Raising a lower bound with cutting planes, one fixed square at a time: the out-of-plane π electrons of the azide ion with its N1–N2–N3 angle at 155°

The azide ion (N₃⁻, SMILES [N-]=[N+]=[N-], with its heavy atoms numbered from the left), with its N1–N2–N3 angle set to 155°. Bond lengths in Å: N1–N2, N2–N3 1.16. We keep 4 electrons in 3 localized RHF/6-31G* orbitals, and freeze the other 18. Filled in the mean field: 1 = π(N1–N2), 2 = π(N2–N3). Empty: 3 = π*(N1–N2–N3).

Let a_p and b_p remove an up and a down electron from orbital p, and E_pq = a_p†a_q + b_p†b_q. Then H = Σ h_pq E_pq + ½ Σ (pq|rs) (E_pq E_rs − δ_qr E_ps) is defined by these rounded integrals, with h_pq = h_qp and (pq|rs) = (qp|rs) = (rs|pq). Any others are set to zero. That can drop small repulsion integrals, apart from their mean field, which we add to h. With that and the rounding, this H is only a model of the active space. Energies are in millihartree.
h11 = −1428, h22 = −1428, h33 = −1071, h12 = −203, h13 = 96, h23 = 96
(11|11) = 556, (11|22) = 335, (11|33) = 472, (22|22) = 556, (22|33) = 472, (33|33) = 526
(12|12) = 31, (13|13) = 125, (23|23) = 125
(11|12) = 19, (11|13) = 60, (11|23) = −99, (22|12) = 19, (22|13) = −99, (22|23) = 60, (33|12) = 32, (33|13) = −40, (33|23) = −40
(12|13) = −42, (12|23) = −42, (13|23) = −7

E₀ is the lowest energy of this finite-basis H for N↑ = 2 up and N↓ = 2 down electrons. Write u_p = a_p†a_p and d_p = b_p†b_p for the occupations. ⟨H⟩ is linear in the moments, the expectation values of normal-ordered products, which make up the reduced density matrices (RDMs). As H is real, we can take the state to be real, so that a product and its adjoint have the same moment. We also average every state over exchanging up and down, so that ⟨d1⟩ = ⟨u1⟩ and so on. Minimizing ⟨H⟩ over all values of the moments that meet a chosen set of necessary conditions is a semidefinite program, and gives a lower bound (the variational 2-RDM method, or bootstrap).

The N-representability conditions that we impose are:
- Sum rules: ⟨(N↑ − 2)X⟩ = ⟨(N↓ − 2)X⟩ = 0, where X is 1, a_p†a_q or b_p†b_q.
- Box bounds: a product of occupations has a moment between 0 and 1, and any other moment is within ±0.5.
- ⟨A†A⟩ ≥ 0 for each single operator A that is a product of one or two creators or annihilators.
- The square O†O has ⟨O†O⟩ ≥ 0 for every real combination O of the operators in a chosen basis, so that their moment matrix ⟨A†B⟩ is positive semidefinite. It has a block for each way of changing N↑ and N↓, up to exchanging them: a†a (with b†b and 1), a†b, aa, ba, a†a†, a†b†, a and a†. Complete blocks give the P (pair), Q (hole pair) and G (particle–hole) conditions. With only two holes, Q alone would already be exact.

This H is small enough to diagonalize, so we do that first. To make a trial state, we take the main kets of the exact lowest state, and optimize and round their amplitudes. This trial state, which we don't normalize, gives an upper bound. In its kets, pq creates the singlet pair a_p†b_q† + a_q†b_p†, and pp creates a_p†b_p†.
ψ = 50|11 22⟩ − 6|11 33⟩ − 6|22 33⟩ − 2|12 33⟩ − |11 23⟩ − |13 22⟩
Its energy is U ≈ −3353.358, and its correlation energy, counted from its first ket, is 31. The orbitals hold 1.97, 1.97 and 0.06 electrons. By the gap we mean U minus the lower bound, and by a gain or loss a rise or fall of the lower bound. We also solve with complete blocks beforehand, and use that bound and E₀ to judge our progress and decide when to stop.

We start with the operators that come nearest to annihilating ψ, those whose ⟨A†A⟩ in ψ is under 0.5 times its average over all states with this number and spin:
Block a†a: a1†a2, a1†a3, a2†a1, a2†a3, u3, b1†b2, b1†b3, b2†b1, b2†b3, d3
Block a†b: all but a3†b1 and a3†b2
Block aa: a3a1, a3a2
Block ba: b3a1, b3a2, b1a3, b2a3, b3a3
Block a†b†: all but a3†b3†
Block a: a3
Block a†: a1†, a2†
The bound is then −3586.0.

Instead of enlarging the basis, we now add cutting planes: single conditions ⟨O†O⟩ ≥ 0, in which O has up to 3 terms with fixed coefficients. The most violated cut on a few operators is the lowest eigenvector of their moment matrix at the minimizer. We also try 1 − θ times that matrix plus θ times the trial state's, which favours an O that nearly annihilates ψ. The eigenvectors are scaled and rounded to integers.

If the square averages to −v at the minimizer and to s in ψ, then moving the minimizer a fraction v/(v + s) of the way to ψ satisfies the cut. So its gain has the ceiling gap × v/(v + s). At each step we search all the operators, in the basis or not, for small sets that give a violated cut, and shortlist up to ten by cheap estimates that use ψ. We make their cuts for θ = 0, 0.5, 0.8 and 0.95, and discard any that the minimizer satisfies. We try the rest by solving again, and keep the best. Those that we show or work through are picked afterwards: the winner, and a random sample that favours cuts from the same set. Choices are made before rounding, and ties or very near ties are broken arbitrarily. Gains, losses and computed bounds follow from the rounded gaps, so a very small gain or loss shows as zero. Moments, matrix entries, weights and other diagnostics are each rounded from unrounded values, so they can disagree in the last digits, or show as zero when small. Numbers are computed in floating point unless they are called proved. Proved bounds are rounded outwards, and the windows between them come from the printed numbers, as do percentages. By the minimizer we mean the optimal moments, taken near their analytic centre if they aren't unique.

The dual solution is a certificate: it writes ⟨H⟩ as the bound plus nonnegative terms, such as weighted squares. A term's slack is its value in ψ, so the slacks add up to the gap and show where the bound, or ψ, falls short. In a tight certificate, an operator's square can therefore have a large weight only if the operator nearly annihilates ψ. A certificate's split into squares isn't unique, so squares that we quote in different places can come from different splits.

Step 1. The gap is 232.6. We try 28 cuts, and show 7.
The minimizer has ⟨a1†b2†b3a3⟩ = 0.5 (0.04 in ψ; coefficient −28 in ⟨H⟩, counting every term with this moment) and ⟨a1†b1†b3a3⟩ = −0.5 (−0.12 in ψ; coefficient 250 in ⟨H⟩). For A = a1†a3, B = b3†b1 and C = b3†b2,
⟨A†A⟩ = ⟨u3⟩ − ⟨u1u3⟩ = 0
⟨A†B⟩ = ⟨a1†b1†b3a3⟩ = −0.5, ⟨B†B⟩ = ⟨u1⟩ − ⟨u1u3⟩ = 1
⟨A†C⟩ = ⟨a1†b2†b3a3⟩ = 0.5, ⟨B†C⟩ = ⟨a1†a2⟩ − ⟨u3a1†a2⟩ = 0, ⟨C†C⟩ = ⟨u2⟩ − ⟨u2u3⟩ = 1
In ψ, these entries are 0.016; −0.116, 0.97; 0.039, 0, 0.97.
θ | O | ⟨O†O⟩ | in ψ | ceiling | gain
0 | 3A + B − C | −4.0 | 1.2 | 179 | 18.6
0.8 | 6A + B − C | −10 | 0.7 | 217 | 23.3
0.95 | 13A + 2B − C | −34 | 0.5 | 229 | 54.7
0.5 | 3 a1†b3 − a3†b1 + a3†b2 | −4.0 | 1.1 | 182 | 18.6
0.5 | 3 a2†b3 + a3†b1 − a3†b2 | −4.0 | 1.1 | 182 | 18.6
0.95 | 4 a1†b1† + 4 a2†b2† + a3†b3† | −7.0 | <0.01 | 233 | 218.7
0 | 2 a2†b2† + a3†b3† | −1.0 | 0.56 | 149 | 62.5
We keep the square of 4 a1†b1† + 4 a2†b2† + a3†b3†. To see why a1†b1† and a3†b3† go together, note that a1†b1†|22 33⟩ = a3†b3†|11 22⟩. These kets have amplitudes −6 and 50 in ψ, so they cancel in a1†b1† + 0.12 a3†b3†. Its square averages to 0 in ψ, against 0.014 for a1†b1† alone.

Step 2. The gap is 13.89. We try 24 cuts, and show 8.
Slack in each block or other part of the certificate, leaving out any that rounds to zero: box bounds 13.1, single operators 0.4, a†a 0.1, a†b 0.1, ba 0.1, a†b† 0.1.
The minimizer has ⟨a1†b2†b3a3⟩ = 0.5 (0.04 in ψ; coefficient −28 in ⟨H⟩). For A = a1†b2†, B = a2†b1† and C = a3†b3†,
⟨A†A⟩ = 1 − ⟨u1⟩ − ⟨u2⟩ + ⟨u1d2⟩ = 0
⟨A†B⟩ = ⟨a1†b2†b1a2⟩ = 0, ⟨B†B⟩ = 1 − ⟨u1⟩ − ⟨u2⟩ + ⟨u1d2⟩ = 0
⟨A†C⟩ = ⟨a1†b2†b3a3⟩ = 0.5, ⟨B†C⟩ = ⟨a1†b2†b3a3⟩ = 0.5, ⟨C†C⟩ = 1 − 2⟨u3⟩ + ⟨u3d3⟩ = 1
In ψ, these entries are 0.002; 0.002, 0.002; 0.04, 0.04, 0.97.
θ | O | ⟨O†O⟩ | in ψ | ceiling | gain
0 | 3A + 3B − 2C | −8.0 | 3.0 | 10.1 | 9.33
0.5 | 2A + 2B − C | −3.0 | 0.68 | 11.3 | 10.50
0.8 | 3A + 3B − C | −5.0 | 0.56 | 12.5 | 11.66
0.95 | 7A + 7B − C | −13 | 0.2 | 13.7 | 13.00
0.8 | 6 a1†b3 + a3†b2 | −5.0 | 1.1 | 11.4 | 7.99
0.8 | 6 a2†b3 + a3†b1 | −5.0 | 1.1 | 11.4 | 7.99
0.8 | 6 b3a3 − b2a1 − b1a2 | −10 | 2.1 | 11.5 | 8.38
0.95 | 13 a2†b1† − a3†b3† | −12 | 0.2 | 13.7 | 12.92
We keep the square of 7 a1†b2† + 7 a2†b1† − a3†b3†. Since a2†b1† puts an electron into the nearly full π(N1–N2), it nearly annihilates ψ, and its square averages to only 0.0015 there.

Step 3. The gap is 0.892. We try 15 cuts, and show 6.
Slack by part: box bounds 0.12, single operators 0.26, a†a 0.09, a†b 0.05, aa 0.02, ba 0.05, a†b† 0.03, cuts 0.24, a 0.01, a† 0.02.
Terms with most slack, taking at most one from each block: the square of a1†b2† + a2†b1† − 0.14 a3†b3† with weight 49 has 0.19; the square of a1†b1† + a2†b2† + 0.25 a3†b3† with weight 500 has 0.05.
The minimizer has ⟨u1⟩ = 1 (0.984 in ψ) and ⟨u2⟩ = 1 (0.984 in ψ). For A = a1†b1†, B = a2†b2† and C = a3†b3†,
⟨A†A⟩ = 1 − 2⟨u1⟩ + ⟨u1d1⟩ = 0
⟨A†B⟩ = ⟨a1†b1†b2a2⟩ = 0, ⟨B†B⟩ = 1 − 2⟨u2⟩ + ⟨u2d2⟩ = 0
⟨A†C⟩ = ⟨a1†b1†b3a3⟩ = −0.0625, ⟨B†C⟩ = ⟨a2†b2†b3a3⟩ = −0.0625, ⟨C†C⟩ = 1 − 2⟨u3⟩ + ⟨u3d3⟩ = 1
In ψ, these entries are 0.013932; 0.013932, 0.01393; −0.1161, −0.1161, 0.9675.
θ | O | ⟨O†O⟩ | in ψ | ceiling | gain
0 | 7A + 7B + C | −0.75 | 0.45 | 0.56 | 0.366
0.5 | 5A + 5B + C | −0.25 | 0.039 | 0.77 | 0.509
0.8 | 9A + 9B + 2C | −0.50 | 0.025 | 0.85 | 0.564
0.95 | 13A + 13B + 3C | −0.75 | 0.014 | 0.88 | 0.585
0.5 | 17 a2†b3 + a3†b1 | −0.21 | 4.1 | 0.043 | 0.029
0.95 | 24 a1†b2† − a3†b3† | −0.71 | 0.002 | 0.89 | 0.416
We keep the square of 13 a1†b1† + 13 a2†b2† + 3 a3†b3†. Note that a2†b2†|11 33⟩ = a3†b3†|11 22⟩. These kets have amplitudes −6 and 50 in ψ, so they cancel in a2†b2† + 0.12 a3†b3†. Its square averages to 0 in ψ, against 0.014 for a2†b2† alone.

Step 4. The gap is 0.307. We try 15 cuts, and show 8.
Terms with most slack: the square of a1†b2† + a2†b1† − 0.14 a3†b3† with weight 49 has 0.19.
The minimizer has ⟨a1†b2†b3a3⟩ = 0.045 (0.039 in ψ; coefficient −28 in ⟨H⟩). For A = a1†b2† and B = a3†b3†,
⟨A†A⟩ = 1 − ⟨u1⟩ − ⟨u2⟩ + ⟨u1d2⟩ = 0.00142
⟨A†B⟩ = ⟨a1†b2†b3a3⟩ = 0.0445, ⟨B†B⟩ = 1 − 2⟨u3⟩ + ⟨u3d3⟩ = 0.97
In ψ, these entries are 0.001548; 0.0387, 0.9675.
θ | O | ⟨O†O⟩ | in ψ | ceiling | gain
0 | 20A − B | −0.24 | 0.039 | 0.264 | 0.164
0.5 | 22A − B | −0.30 | 0.014 | 0.293 | 0.180
0.8 | 23A − B | −0.33 | 0.006 | 0.30 | 0.184
0.95 | 25A − B | −0.37 | 0 | 0.31 | 0.183
0 | 25 a2†b3 − 3 a3†b2 + a3†b1 | −0.38 | 0.006 | 0.30 | 0.000
0 | 8 a1†b1† + 7 a1†b3† + a3†b3† | −0.17 | 0.031 | 0.260 | 0.000
0.8 | 9 a1†b1† + 8 a3†b1† + a3†b3† | −0.22 | 0.006 | 0.30 | 0.000
0.5 | 22 a2†b1† − a3†b3† | −0.30 | 0.014 | 0.293 | 0.180
We keep the square of 23 a1†b2† − a3†b3†. Note that a1†b2†|12 33⟩ = −a3†b3†|11 22⟩. These kets have amplitudes −2 and 50 in ψ, so they cancel in a1†b2† − 0.04 a3†b3†. Its square averages to 0 in ψ, against 0.0015 for a1†b2† alone.

With 4 cuts, the bound is −3353.481 and the gap is 0.123. We stop here, because the gap meets our target of 0.177. We did try 6 more cuts, which would have gained up to 0.000, but we leave them out. These are the cuts' weights in the final certificate, and what each is now worth:
step | gain when added | weight now | loss if removed now
1 | 218.7 | 26 | 12.07
2 | 13.00 | 0 | 0.000
3 | 0.585 | 0.50 | 0.378
4 | 0.184 | 0.61 | 0.184
Putting the cuts' terms into the basis instead (1 more operators), so that the solver can choose the coefficients, leaves a gap of 0.098.

Completing every block, which gives all of P, Q and G, would leave a gap of 0.098. Adding the T1 and T2 conditions as well, ⟨O†O + OO†⟩ ≥ 0 for every cubic O, would leave 0.098.

For a proof in whole numbers, we take the conditions that we chose, and leave out operators or split blocks wherever that loses little. We then search for whole numbers near their sum-of-squares certificate for 100⟨H⟩, by lattice reduction and simulated annealing, having found nothing good enough for 10⟨H⟩, 20⟨H⟩ or 40⟨H⟩. Each Gram matrix Z below is given by its lower triangle. It is positive semidefinite, since in Gaussian elimination every pivot is positive, and so Σ Z_AB ⟨A†B⟩ ≥ 0.

a2†b1†: 69281
a1†b2†: 3100 69263
a2†b2†: 11359 11241 56887
a1†b1†: 11297 11303 −47524 56878
a3†b1†: −5896 −4202 −4229 10028 48462
a2†b3†: −5884 −4173 9983 −4228 −748 48439
a3†b2†: −4227 −5916 10017 −4172 12615 12500 48422
a1†b3†: −4198 −5904 −4171 9972 12500 12585 −652 48390
Pivots: 69281, 69124, 53358, 4502, 29340, 18741, 23657, 1238

Single squares, with |O|² = O†O: 2657|4 a1†b1† + 4 a2†b2† + a3†b3†|² + 48|13 a1†b1† + 13 a2†b2† + 3 a3†b3†|² + 61|23 a1†b2† − a3†b3†|²
Sum rules: (N↑ − 2)(123685 + 30389 u1 + 15600 a1†a2 − 22800 a1†a3 + 30411 u2 − 22800 a2†a3 + 38989 u3 − 51902 d1 − 37600 b1†b2 − 16000 b1†b3 − 51911 d2 − 16000 b2†b3 + 49450 d3)
Subtract the averages of all these from 100⟨H⟩. For example, these coefficients of 100⟨H⟩ split as follows:
⟨a1†a2⟩: −81200 = −140800 (a†b†) + 59600 (sum rules)
⟨a1†a3⟩: 38400 = −16400 (a†b†) + 54800 (sum rules)
⟨a2†a3⟩: 38400 = −16400 (a†b†) + 54800 (sum rules)
⟨u1a2†a3⟩: −22800 = −22800 (sum rules)
⟨d1a1†a3⟩: 24000 = 40000 (a†b†) − 16000 (sum rules)
⟨d1a2†a3⟩: −39600 = −23600 (a†b†) − 16000 (sum rules)
⟨d2a1†a3⟩: −39600 = −23600 (a†b†) − 16000 (sum rules)
⟨a1†b1†b3a3⟩: 25000 = 25000 (single squares)
⟨d2a2†a3⟩: 24000 = 40000 (a†b†) − 16000 (sum rules)
⟨a2†b2†b3a3⟩: 25000 = 25000 (single squares)
The remainder is −335319 − 31⟨u1⟩ + 17⟨u3⟩ + 22⟨u1u3⟩ + 6⟨a1†b2†b3a3⟩, which by the box bounds is at least −335353.
So E₀ ≥ −335353/100. The computed bound was −3353.481, so this shorter proof gives up 0.049.

With the trial state, we have proved −3353.530 ≤ E₀ ≤ −3353.357, a window of 0.173, or 0.56% of ψ's correlation energy. Our earlier diagonalization gave E₀ ≈ −3353.455, so the lower bound is off by 0.075 and the upper by 0.098.